Order of two Bloch levels at Γ in a tetragonal lattice with space group P4̄n2

A particle in the infinite continuum has H = −∇² + V, with

V = −0.2 C₁ + 0.2 C₂ + 0.3 C₃ + 0.3 C₄
C₁ = cos x cos z + cos y cos z
C₂ = cos x sin z − cos y sin z
C₃ = cos x cos y
C₄ = sin x sin y sin z

The coordinates are the phases bᵢ·r of the cell's reciprocal basis, so ∇² = ∂x² + ∂y² + 0.75∂z², with energies in units of ħ²b₁²/2m. Reciprocal vectors G = (h, j, l) have integer entries, and |G|² = h² + j² + 0.75l².

At Bloch vector k = (0, 0, 0), sector A is even under (x, y, z) → (−y + π, −x + π, −z + π), and odd under (−x + π, y + π, z + π). Sector B is odd under (−x + π, y + π, z + π) and (−y + π, −x + π, −z + π). Bound their lowest levels, E_A and E_B, and Δ = E_B − E_A.

Bounds are rounded outwards (lower ones down, upper ones up). Percentages and bounds on Δ come from the printed numbers.

Term by term V ≥ −(0.2×2 + 0.2×2 + 0.3×1 + 0.3×1) = −1.4, and subdividing the cell proves V ≥ v = −0.701.

Sector A has symmetrized waves of kinetic energy 0.75, 1, 2, …, of which eleven are needed.

function | kinetic energy t | mean square
f₁ = sin z | 0.75 | 1/2
f₂ = cos x − cos y | 1 | 1
f₃ = sin x sin y | 2 | 1/4
f₄ = cos x cos y sin z | 2.75 | 1/8
f₅ = cos x cos 2z − cos y cos 2z | 4 | 1/2
f₆ = cos x sin 2z + cos y sin 2z | 4 | 1/2
f₇ = cos 2x cos z − cos 2y cos z | 4.75 | 1/2
f₈ = cos 2x sin z + cos 2y sin z | 4.75 | 1/2
f₉ = cos 2x cos y − cos x cos 2y | 5 | 1/2
f₁₀ = sin x sin y cos 2z | 5 | 1/8
f₁₁ = sin 2x sin y sin z − sin x sin 2y sin z | 5.75 | 1/4

C₁f₁ = (1/2) f₆
C₂f₁ = (1/2) f₂ − (1/2) f₅
C₃f₁ = f₄
C₄f₁ = (1/2) f₃ − (1/2) f₁₀
Vf₁ = 0.1 f₂ + 0.15 f₃ + 0.3 f₄ − 0.1 f₅ − 0.1 f₆ − 0.15 f₁₀
C₁f₂ = (1/2) f₇
C₂f₂ = f₁ − 2 f₄ + (1/2) f₈
C₃f₂ = −(1/2) f₂ + (1/2) f₉
C₄f₂ = (1/2) f₁₁
Vf₂ = 0.2 f₁ − 0.15 f₂ − 0.4 f₄ − 0.1 f₇ + 0.1 f₈ + 0.15 f₉ + 0.15 f₁₁

So f₁ has energy θ = 0.75, and squared couplings (after normalization) w₂ = 0.1²×2 = 0.02, w₃ = 0.15²/2 = 0.01125, w₄ = 0.3²/4 = 0.0225, w₅ = 0.1² = 0.01, w₆ = 0.1² = 0.01 and w₁₀ = 0.15²/4 = 0.005625. Orthogonal to f₁ and f₂, H ≥ t + v ≥ 2 − 0.701 = 1.299. So E = 0.601 is a lower bound if the Schur complement of H − E on f₁ and f₂ is nonnegative. Each other function lowers that by at most the product of its couplings over t + v − E, which leaves 1/2 × [[a, b], [b, c]], with
a = 0.149 − 0.01125/0.698 − 0.0225/1.448 − 0.02/2.698 − 0.005625/3.698 ≥ 0.1084
c = 0.498 − 0.04/1.448 − 0.02/3.448 − 0.0225/3.698 − 0.01125/4.448 ≥ 0.4559
|b| = |0.2 + 0.03/1.448| ≤ 0.2208
As a > 0 and ac ≥ b², E_A ≥ 0.601. From above, f₁ + u f₂ has energy (0.75 + 0.4 u + 1.7 u²)/(1 + 2 u²), and u = −0.5 gives E_A ≤ 0.650.

Sector B starts at t = 0.75, 1, 2.75, …, of which ten are needed.

function | t | mean square
g₁ = cos z | 0.75 | 1/2
g₂ = cos x + cos y | 1 | 1
g₃ = cos x cos y cos z | 2.75 | 1/8
g₄ = cos x cos 2z + cos y cos 2z | 4 | 1/2
g₅ = cos x sin 2z − cos y sin 2z | 4 | 1/2
g₆ = cos 2x cos z + cos 2y cos z | 4.75 | 1/2
g₇ = cos 2x sin z − cos 2y sin z | 4.75 | 1/2
g₈ = cos 2x cos y + cos x cos 2y | 5 | 1/2
g₉ = sin x sin y sin 2z | 5 | 1/8
g₁₀ = sin 2x sin y sin z + sin x sin 2y sin z | 5.75 | 1/4

C₁g₁ = (1/2) g₂ + (1/2) g₄
C₂g₁ = (1/2) g₅
C₃g₁ = g₃
C₄g₁ = (1/2) g₉
Vg₁ = −0.1 g₂ + 0.3 g₃ − 0.1 g₄ + 0.1 g₅ + 0.15 g₉
C₁g₂ = g₁ + 2 g₃ + (1/2) g₆
C₂g₂ = (1/2) g₇
C₃g₂ = (1/2) g₂ + (1/2) g₈
C₄g₂ = (1/2) g₁₀
Vg₂ = −0.2 g₁ + 0.15 g₂ − 0.4 g₃ − 0.1 g₆ + 0.1 g₇ + 0.15 g₈ + 0.15 g₁₀

Here θ = 0.75, and w₂ = 0.1²×2 = 0.02, w₃ = 0.3²/4 = 0.0225, w₄ = 0.1² = 0.01, w₅ = 0.1² = 0.01 and w₉ = 0.15²/4 = 0.005625. Keeping g₁ and g₂, with E = 0.688 below 2.75 − 0.701:
a = 0.062 − 0.0225/1.361 − 0.02/2.611 − 0.005625/3.611 ≥ 0.0362
c = 0.924 − 0.04/1.361 − 0.02/3.361 − 0.0225/3.611 − 0.01125/4.361 ≥ 0.8798
|b| = |−0.2 + 0.03/1.361| ≤ 0.178
As a > 0 and ac ≥ b², E_B ≥ 0.688. From above, g₁ + u g₂ has energy (0.75 − 0.4 u + 2.3 u²)/(1 + 2 u²), and u = 0.22 gives E_B ≤ 0.706.

So far 0.038 ≤ Δ ≤ 0.105, which already puts A lower. Now let P project on a sector's n functions of least kinetic energy, listed above or not. Ritz's upper bound ignores the rest. Schur's lower bound keeps the couplings to them, but lowers V to −0.701 among them. Aronszajn's lowers W = V + 0.701 ≥ 0 to WP(PWP)⁻¹PW, and also bounds the second level, which Temple's inequality needs.

sector | n | Ritz (upper) | Schur | Aronszajn | Temple | (upper − best lower)/splitting | time
A | 1 | 0.75 | 0.25 | 0.28 | no bound | 625% | 5 ms
A | 3 | 0.645 | 0.607 | 0.609 | 0.414 | 48% | 3 ms
A | 8 | 0.6200 | 0.6169 | 0.6169 | 0.5835 | 4.1% | 3 ms
A | 18 | 0.6173600 | 0.6173518 | 0.6173519 | 0.6171134 | 0.011% | 5 ms
A | 40 | 0.61735237 | 0.61735235 | 0.61735235 | 0.61735177 | 2.7×10⁻⁵% | 8 ms
B | 1 | 0.75 | 0.25 | 0.28 | −3.47 | 625% | 5 ms
B | 3 | 0.7001 | 0.6907 | 0.6908 | 0.6434 | 12% | 5 ms
B | 7 | 0.6941 | 0.6922 | 0.6922 | 0.6796 | 2.5% | 4 ms
B | 16 | 0.6925014 | 0.6924971 | 0.6924971 | 0.6924142 | 0.0057% | 5 ms
B | 36 | 0.69249740 | 0.69249738 | 0.69249738 | 0.69249723 | 2.7×10⁻⁵% | 7 ms

Hence 0.07514501 ≤ Δ ≤ 0.07514505, and A is lower. Among all the levels at this k (uncertified), E_A is band 2 and E_B is band 3.

First-order perturbation theory gives Δ = 0, missing the splitting. Second order gives 0.75 − 0.02/0.25 − 0.01125/1.25 − 0.0225/2 − 0.02/3.25 − 0.005625/4.25 ≈ 0.642 for A, which is provably too high, by about 33% of |Δ|. For B it gives 0.75 − 0.02/0.25 − 0.0225/2 − 0.02/3.25 − 0.005625/4.25 ≈ 0.651, which is provably too low, by about 55% of |Δ|.

Against E_A ≈ 0.617352, at n = 8 the Ritz value, 0.619907, is 0.002555 too high and the Schur bound, 0.616933, is 0.000419 too low. The omitted part of the state has mean kinetic energy 5.2 and mean potential −0.08 (uncertified), where the bound assumes −0.701. Giving every omitted function the least of their kinetic energies, 5, makes the Schur bound 0.616751, which multiplies its error by 1.4. Using the floor −1.4 instead makes the Schur bound 0.616269, which multiplies its error by 2.6.